Building a superpotential for the Cornell potential for bottomonium, one function at a time

In the continuum in three dimensions, H = −0.2∇² + V(r), in GeV and GeV⁻¹, for two quarks of mass 5, with V(r) = −0.4/r + 0.2r. Bound the lowest level E with ℓ = 2 and with ℓ = 4 by factorizing H. Errors are relative to the kinetic energy.

Bounds are rounded outwards (lower ones down, upper ones up). Errors come from the printed numbers, unless stated otherwise.

For ℓ = 2 and any φ(r), let A = d/dr − 3/r + φ. On reduced radial functions H = 0.2A†A + L, where L = V + 0.2(φ′ + 6φ/r − φ²), so E ≥ inf L (Barta), as A†A ≥ 0. If the solution of Au = 0 has a finite norm and energy, it gives the upper bound ⟨L⟩. Maximizing inf L is a convex problem. Of 32 candidate terms, each step adds the one that does best and can be rounded and proved in interval arithmetic, with near ties going to the shorter formula. A few of the others, picked by rank, are compared with it, using unrounded and uncertified optima. The tables give each step's bounds, L at a few radii, and the time to round and prove the lower bound. Errors are measured from the middle of the node count's interval.

1. Alone, √(0.5 + r) leaves an error of 5.1%. Using a constant instead would make it 3.6 times as large, and using 1/(10 + r) instead would make it 4.8 times as large. With φ = 0.75√(0.5 + r), L = −0.4/r − 0.05625 + 0.0875r + 0.9√(0.5 + r)/r + 0.075/√(0.5 + r) ≥ 0.669, tightest at r ≈ 2.5. Here u = r³ exp(−0.5(0.5 + r)^(3/2)).
2. Adding r/(100 + r²) removes 97% of the error. That gain would be 99% as large with r e^(−0.01r²), 66% with a constant and under 1% with 1/r. With φ = 0.48√(0.5 + r) + 19.05r/(100 + r²), L = −0.4/r − 0.02304 + 0.15392r + 0.576√(0.5 + r)/r + 0.048/√(0.5 + r) − 3.6576r√(0.5 + r)/(100 + r²) + 26.67/(100 + r²) − 80.2005r²/(100 + r²)² ≥ 0.68581, tightest at r ≈ 1.5 and 3.1. Here u = r³ (100 + r²)^(−9.525) exp(−0.32(0.5 + r)^(3/2)).
3. Adding r e^(−0.01r²) removes 50% of the error. That gain would be 71% as large with r/√(0.25 + r²), 9.7% with a constant and under 1% with 1/r. With φ = 0.484√(0.5 + r) + 45r/(100 + r²) − 0.2625r e^(−0.01r²), φ′ = 0.242/√(0.5 + r) − 45(10 + r)(r − 10)/(100 + r²)² + 0.00525(r² − 50)e^(−0.01r²) and L ≥ 0.68608, tightest at r ≈ 1.7 and 3.2.
4. Adding r e^(−0.25r²) removes 45% of the error. That gain would be 34% as large with e^(−0.1r). With φ = 0.4715√(0.5 + r) + 46.3r/(100 + r²) − 0.2678r e^(−0.01r²) + 0.0063r e^(−0.25r²), φ′ = 0.23575/√(0.5 + r) − 46.3(10 + r)(r − 10)/(100 + r²)² + 0.005356(r² − 50)e^(−0.01r²) + 0.00315(2 − r²)e^(−0.25r²) and L ≥ 0.6862, tightest at r ≈ 1.8 and 3.1.
5. Adding √r removes 70% of the error. That gain would be about as large with 1/(0.5 + r). With φ = 0.497√(0.5 + r) + 49r/(100 + r²) − 0.278r e^(−0.01r²) + 0.0141r e^(−0.25r²) − 0.05549√r, φ′ = 0.2485/√(0.5 + r) − 49(10 + r)(r − 10)/(100 + r²)² + 0.00556(r² − 50)e^(−0.01r²) + 0.00705(2 − r²)e^(−0.25r²) − 0.027745/√r and L ≥ 0.686303, tightest at r ≈ 2.2 and 3.6.

A validated node count gives 0.686348097 < E < 0.686348098, with a kinetic energy near 0.343.
step | lower | error | upper | error | L(0.9) | L(1.8) | L(2.5) | L(3.4) | L(5) | time
1 | 0.669 | 5.1% | 0.68724 | 0.26% | 0.825 | 0.687 | 0.669 | 0.684 | 0.755 | 10 ms
2 | 0.68581 | 0.16% | 0.6863555 | 0.0022% | 0.68840 | 0.68599 | 0.68609 | 0.68594 | 0.6991 | 40 ms
3 | 0.68608 | 0.078% | 0.68634894 | 0.00025% | 0.69030 | 0.68609 | 0.68623 | 0.68611 | 0.69065 | 70 ms
4 | 0.6862 | 0.043% | 0.68634860 | 0.00015% | 0.68795 | 0.68620 | 0.68624 | 0.68624 | 0.68982 | 0.1 s
5 | 0.686303 | 0.013% | 0.68634822 | 0.000036% | 0.686485 | 0.686319 | 0.686313 | 0.686312 | 0.68804 | 0.2 s

Refitting without one term multiplies the final unrounded error by ∞ (√(0.5 + r)), 8.0 (r/(100 + r²)), 4.0 (r e^(−0.01r²)), 5.7 (r e^(−0.25r²)) and 3.2 (√r). At step 5 the dual optimum (uncertified), the lowest-energy distribution that these terms can't rule out, puts probabilities 0.088, 0.586 and 0.326 at r ≈ 1.17, 2.22 and 3.59. Its ⟨r⟩ ≈ 2.57 and ⟨V⟩ ≈ 0.343 compare with the true 2.57 and 0.343.

For ℓ = 4, L = V + 0.2(φ′ + 10φ/r − φ²).

1. Alone, √(1 + r) leaves an error of 5.0%. Using a constant instead would make it 2.5 times as large, and using 1/(10 + r) instead would make it 3.5 times as large. With φ = 0.67√(1 + r), L = −0.4/r − 0.08978 + 0.11022r + 1.34√(1 + r)/r + 0.067/√(1 + r) ≥ 1.025, tightest at r ≈ 3.5. Here u = r⁵ exp(−67(1 + r)^(3/2)/150).
2. Adding r/√(100 + r²) removes 98% of the error. That gain would be 98% as large with e^(−0.1r). With φ = 0.314√(1 + r) + 2.2396r/√(100 + r²), L = −0.4/r − 0.0197192 + 0.1802808r + 0.628√(1 + r)/r + 0.0314/√(1 + r) − 0.28129376r√(1 + r)/√(100 + r²) + 4.92712/√(100 + r²) − 1.003161632r²/(100 + r²) − 0.44792r²/(100 + r²)^(3/2) ≥ 1.04604, tightest at r ≈ 2.9 and 4.8. Here u = r⁵ exp(−157(1 + r)^(3/2)/750 − 2.2396√(100 + r²)).
3. Adding e^(−0.1r) removes 82% of the error. That gain would be 97% as large with a constant. With φ = 0.816√(1 + r) + 0.327r/√(100 + r²) − 0.6157e^(−0.1r), φ′ = 0.408/√(1 + r) + 32.7/(100 + r²)^(3/2) + 0.06157e^(−0.1r) and L ≥ 1.046391, tightest at r ≈ 3.1 and 4.9.

A validated node count gives 1.046470610 < E < 1.046470611, with a kinetic energy near 0.426.
step | lower | error | upper | error | L(2) | L(2.8) | L(3.6) | L(4.6) | L(6) | time
1 | 1.025 | 5.0% | 1.0484 | 0.45% | 1.130 | 1.043 | 1.025 | 1.048 | 1.121 | 10 ms
2 | 1.04604 | 0.10% | 1.0464733 | 0.00063% | 1.05016 | 1.04608 | 1.04627 | 1.04609 | 1.04797 | 50 ms
3 | 1.046391 | 0.019% | 1.046470700 | 0.000021% | 1.047253 | 1.046421 | 1.046416 | 1.046399 | 1.046708 | 80 ms

At step 2 the dual optimum (uncertified), the lowest-energy distribution that these terms can't rule out, puts probabilities 0.62 and 0.38 at r ≈ 2.96 and 4.85. Its ⟨r⟩ ≈ 3.68 and ⟨V⟩ ≈ 0.621 compare with the true 3.68 and 0.621.

These factorizations alone put the excitation energy between 0.36004 and 0.36017.